A moment hierarchy for spins 1/2 on a polyhedron of 14 triangles and 9 quadrilaterals

All 18 sites have spin s = 1/2. H = Σ J Sᵢ·Sⱼ over 39 bonds:
J = 1 on the path 1–2–…–18, 1–5, 1–6, 2–4, 3–6, 3–10, 4–10, 4–16, 4–18, 5–15, 6–12, 6–15, 7–10, 7–12, 8–12, 9–11, 10–18, 11–18, 12–15, 13–15, 13–18, 14–17, 16–18
It has 262,144 states and 6 site symmetries. Enclose its ground-state energy E₀.

Bounds are rounded outwards (lower ones down, upper ones up). Gaps and percentages come from the printed bounds.

Luttinger–Tisza. As a matrix, J + diag(μ) ⪰ 0 for μ = 2.54 on {1,2,3,5,7,8,9,11,13,14,16,17} and 3.54 on {4,6,10,12,15,18}. Then H + ½Σ μSᵢ² is a sum of squares, and E₀ ≥ −½Σ μ s(s+1) = −½(12×2.54×0.75 + 6×3.54×0.75) ≥ −19.395. With s² instead, unentangled states have ⟨H⟩ ≥ −6.465.

Or split H into solvable pieces and their symmetry images, and add up the minima. S(A) sums the spins on the sites A:
  0.5 S₄·S(2,3,5,16,18) ≥ −0.5×(1/2)×(5/2 + 1) = −0.875 [6 images]
  0.5 S₃·S(2,4,6,10) ≥ −0.5×(1/2)×(2 + 1) = −0.75 [6 images]
  0.5 S₁·S(2,5,6) ≥ −0.5×(1/2)×(3/2 + 1) = −0.625 [6 images]
  0.25 S(4,10,18)² ≥ 0.25×(1/2)×(3/2) = 0.1875; likewise S(6,12,15)²
Pairs in several pieces get their full J: 2×0.5 = 1 on 1–2, 1–5, 1–6, 3–4, 3–6, 3–10, 4–10 (and pairs equivalent by symmetry). Subtract the squares' s(s+1) terms, 1.5×0.75 = 1.125. So E₀ ≥ −6×0.875 − 6×0.75 − 6×0.625 + 2×0.1875 − 1.125 = −14.25. Luttinger–Tisza's optimum would make 0.5 S₁·S(2,5,6) ≈ −0.95, below its minimum.

Singlets on 1–6, 2–4, 3–10, 5–15, 7–8, 9–11, 12–13, 14–17, 16–18 give E₀ ≤ −9×0.75 = −6.75.

Matrix-product states of spin 0 keeping 10, 30, 100 and 126 multiplets (2 s) certify E₀ ≤ −10.382, −10.425, −10.426 and −10.426. From below, minimize ⟨H⟩ over moments that obey ⟨O†O⟩ ≥ 0 for O in a growing span of operators, and two commutator conditions that any ground state meets. Quadratics are Sᵢ·Sⱼ, Sᵢ×Sⱼ and the symmetric traceless tensors SᵢᵃSⱼᵇ. Gaps are relative to the best trial energy, −10.426:
  the identity and the 18 spins, which is Luttinger–Tisza with the best μ (30 moments, <0.1 s): E₀ ≥ −19.342, gap 86%
  + quadratics on the 39 bonds (342 moments, 0.2 s): E₀ ≥ −10.946, gap 5.0%
  + quadratics on 105 pairs within distance 2 (1341 moments, 3 s): E₀ ≥ −10.737, gap 3.0%
  + quadratics on all 153 pairs (1614 moments, 7 s): E₀ ≥ −10.669, gap 2.3%
  + ⟨[H, Sᵢ·Sⱼ×Sₖ]⟩ = 0 (1614 moments, 6 s): E₀ ≥ −10.639, gap 2.0%
  + ⟨[O†, [H, O]]⟩ ≥ 0 (1614 moments, 27 s): E₀ ≥ −10.593, gap 1.6%
So −0.5885 ≤ E₀/18 ≤ −0.5792. Entanglement gains at least −6.465 + 10.426 = 3.961, and the enclosure's width, 0.167, is 4.2% of that.

The quadratics gain 8.673 in reaching −10.669. That bound falls to −10.787 (1% of the gain lost) without Sᵢ·Sⱼ, falls to −10.737 (under 1% of the gain lost) without Sᵢ×Sⱼ and falls to −10.679 (under 1% of the gain lost) without the tensors.

Uncertified mean ⟨Sᵢ·Sⱼ⟩ in the last relaxation (trial state in brackets), for 54 of the 153 pairs:
  distance 1: −0.499 (−0.514) on 3 pairs like 1–2, −0.323 (−0.308) on 6 pairs like 1–5, −0.270 (−0.264) on 6 pairs like 1–6, 0.013 (0.023) on 6 pairs like 3–4, −0.449 (−0.463) on 6 pairs like 3–6, −0.350 (−0.349) on 6 pairs like 3–10, −0.138 (−0.119) on 6 pairs like 4–10
  distance 2: 0.176 (0.174) on 6 pairs like 1–3
  distance 3: −0.067 (−0.064) on 6 pairs like 1–8
  distance 4: 0.061 (0.060) on 3 pairs like 1–9
The pieces' gap of 37% arises as the trial state's unrounded correlations give 0.5 S₄·S(2,3,5,16,18) ≈ −0.59 against −0.875, 0.5 S₃·S(2,4,6,10) ≈ −0.55 against −0.75, 0.5 S₁·S(2,5,6) ≈ −0.54 against −0.625 and 0.25 S(4,10,18)² ≈ 0.38 against 0.1875.

With ⟨H⟩ at most the trial energy, quadratics and commutators certify that in any ground state ⟨Sᵢ·Sⱼ⟩, averaged over the 6 pairs like 3–4, is in [−0.129, 0.109], which leaves its sign open. Likewise S(S+1) ≤ 1.1, so the total spin is 0.